Both bounds from the moments of r₁₂: masses 5 and 1 with the repulsion 1/(2r²)

In the 3D continuum, two particles around a fixed centre have, in scaled units,
H = p₁²/10 + p₂²/2 − 1/r₁ − 1/r₂ + V, with V = 1/(2r₁₂²).
Bound the lowest energy E.

Final and intermediate bounds are rounded outwards (lower ones down, upper ones up), with their terms rounded in the safe direction and Δ down. Gaps come from the printed bounds.

1. The bare state. Without V the ground state is φ = exp(−5r₁ − r₂), at −3, and the next level is 3/8 higher. That alone gives E ≥ −3. Convolving the two clouds gives u = r₁₂ the density −(625u/1728 − 625u²/144)e^(−2u) + (625u/1728 + 125u²/144)e^(−10u), so
⟨1/u²⟩ = 325/144 − (625/1728)·ln(5) ≈ 1.67483, ⟨1/u⟩ = 205/216, ⟨u⟩ = 3323/2160, ⟨u²⟩ = 3.12, ⟨u³⟩ = 28321/3600, ⟨u⁴⟩ = 23.736, ⟨u⁵⟩ ≈ 83.4148, ⟨u⁶⟩ = 334.67616.

2. Lower bounds. For any f(u), write ⟨f⟩φ as fφ plus a part orthogonal to φ. A state's overlap with the first is limited by its ⟨V⟩, and with the second by its excitation energy, through Cauchy–Schwarz. So E ≥ −3 + Δ whenever 0 < Δ < 3/8 and ⟨f⟩²/Δ ≥ ⟨f²/V⟩ + Var f/(3/8 − Δ).
f = 1 is Bazley's choice: ⟨1/V⟩ ≤ 6.24 allows Δ = 0.1602, so E ≥ −2.8398.
f = 1 − 0.21u: f² = 1 − 0.42u + 0.0441u², ⟨f⟩ ≥ 0.67693, ⟨f²/V⟩ ≤ 1.7253 and Var f ≤ 0.03322. As 0.67693²/0.2337 ≥ 1.7253 + 0.03322/(3/8 − 0.2337), E ≥ −2.7663.
f = 1 − 0.34u + 0.03u²: f² = 1 − 0.68u + 0.1756u² − 0.0204u³ + 0.0009u⁴, ⟨f⟩ ≥ 0.57053, ⟨f²/V⟩ ≤ 1.0762 and Var f ≤ 0.03711. As 0.57053²/0.2406 ≥ 1.0762 + 0.03711/(3/8 − 0.2406), E ≥ −2.7594.

3. Upper bounds. The trial state g(u)φ lies ⟨0.6g′² + Vg²⟩/⟨g²⟩ above −3.
g = 1: E ≤ −3 + 0.83742 ≤ −2.1625.
g = 1 + 8u: g² = 1 + 16u + 64u² and g′² = 64, so E ≤ −3 + (38.4 + 40.431)/225.29 ≤ −2.6500.
g = 1 + 2u + 0.7u²: g² = 1 + 4u + 5.4u² + 2.8u³ + 0.49u⁴ and g′² = 4 + 5.6u + 1.96u², so E ≤ −3 + (11.24 + 8.3538)/57.659 ≤ −2.6601.

Result: −2.7594 ≤ E ≤ −2.6601. Relative to the trial energy's rise above step 1, 0.3399, the gaps are 52.9% (constant f), 31.2% (linear f) and 29.2% (quadratic f).

Second case. Two particles around a fixed centre have, in scaled units,
H = p₁²/10 + p₂²/2 − 1/r₁ − 1/r₂ + V, with V = 1/(3r₁₂²).

1. The bare state. As in the last case.

2. Lower bounds. Now E ≥ −3 + Δ whenever 0 < Δ < 3/8 and ⟨f⟩²/Δ ≥ ⟨f²/V⟩ + Var f/(3/8 − Δ).
f = 1 is Bazley's choice: ⟨1/V⟩ ≤ 9.36 allows Δ = 0.1068, so E ≥ −2.8932.
f = 1 − 0.24u: f² = 1 − 0.48u + 0.0576u², ⟨f⟩ ≥ 0.63077, ⟨f²/V⟩ ≤ 2.1332 and Var f ≤ 0.04339. As 0.63077²/0.1697 ≥ 2.1332 + 0.04339/(3/8 − 0.1697), E ≥ −2.8303.
f = 1 − 0.43u + 0.048u²: f² = 1 − 0.86u + 0.2809u² − 0.04128u³ + 0.002304u⁴, ⟨f⟩ ≥ 0.48823, ⟨f²/V⟩ ≤ 1.0489 and Var f ≤ 0.04493. As 0.48823²/0.1853 ≥ 1.0489 + 0.04493/(3/8 − 0.1853), E ≥ −2.8147.

3. Upper bounds. The trial state g(u)φ lies ⟨0.6g′² + Vg²⟩/⟨g²⟩ above −3.
g = 1: E ≤ −3 + 0.55828 ≤ −2.4417.
g = 1 + 2u: g² = 1 + 4u + 4u² and g′² = 4, so E ≤ −3 + (2.4 + 3.1571)/19.633 ≤ −2.7169.
g = 1 + 1.6u + 0.2u²: g² = 1 + 3.2u + 2.96u² + 0.64u³ + 0.04u⁴ and g′² = 2.56 + 1.28u + 0.16u², so E ≤ −3 + (3.018 + 2.9271)/21.142 ≤ −2.7188.

Result: −2.8147 ≤ E ≤ −2.7188. Relative to the trial energy's rise above step 1, 0.2812, the gaps are 62.0% (constant f), 39.7% (linear f) and 34.1% (quadratic f).

Third case. Two particles around a fixed centre have, in scaled units,
H = p₁²/10 + p₂²/2 − 1/r₁ − 1/r₂ + V, with V = 1/(4r₁₂²).

1. The bare state. As in the last case.

2. Lower bounds. Now E ≥ −3 + Δ whenever 0 < Δ < 3/8 and ⟨f⟩²/Δ ≥ ⟨f²/V⟩ + Var f/(3/8 − Δ).
f = 1 is Bazley's choice: ⟨1/V⟩ ≤ 12.48 allows Δ = 0.0801, so E ≥ −2.9199.
f = 1 − 0.25u: f² = 1 − 0.5u + 0.0625u², ⟨f⟩ ≥ 0.61539, ⟨f²/V⟩ ≤ 2.6802 and Var f ≤ 0.04708. As 0.61539²/0.1317 ≥ 2.6802 + 0.04708/(3/8 − 0.1317), E ≥ −2.8683.
f = 1 − 0.46u + 0.053u²: f² = 1 − 0.92u + 0.3176u² − 0.04876u³ + 0.002809u⁴, ⟨f⟩ ≥ 0.45768, ⟨f²/V⟩ ≤ 1.1751 and Var f ≤ 0.04917. As 0.45768²/0.1502 ≥ 1.1751 + 0.04917/(3/8 − 0.1502), E ≥ −2.8498.

3. Upper bounds. The trial state g(u)φ lies ⟨0.6g′² + Vg²⟩/⟨g²⟩ above −3.
g = 1: E ≤ −3 + 0.41871 ≤ −2.5812.
g = 1 + 1.3u: g² = 1 + 2.6u + 1.69u² and g′² = 1.69, so E ≤ −3 + (1.014 + 1.4582)/10.272 ≤ −2.7593.
A quadratic term would gain less than 0.0007 (uncertified).

Result: −2.8498 ≤ E ≤ −2.7593. Relative to the trial energy's rise above step 1, 0.2407, the gaps are 66.7% (constant f), 45.3% (linear f) and 37.6% (quadratic f).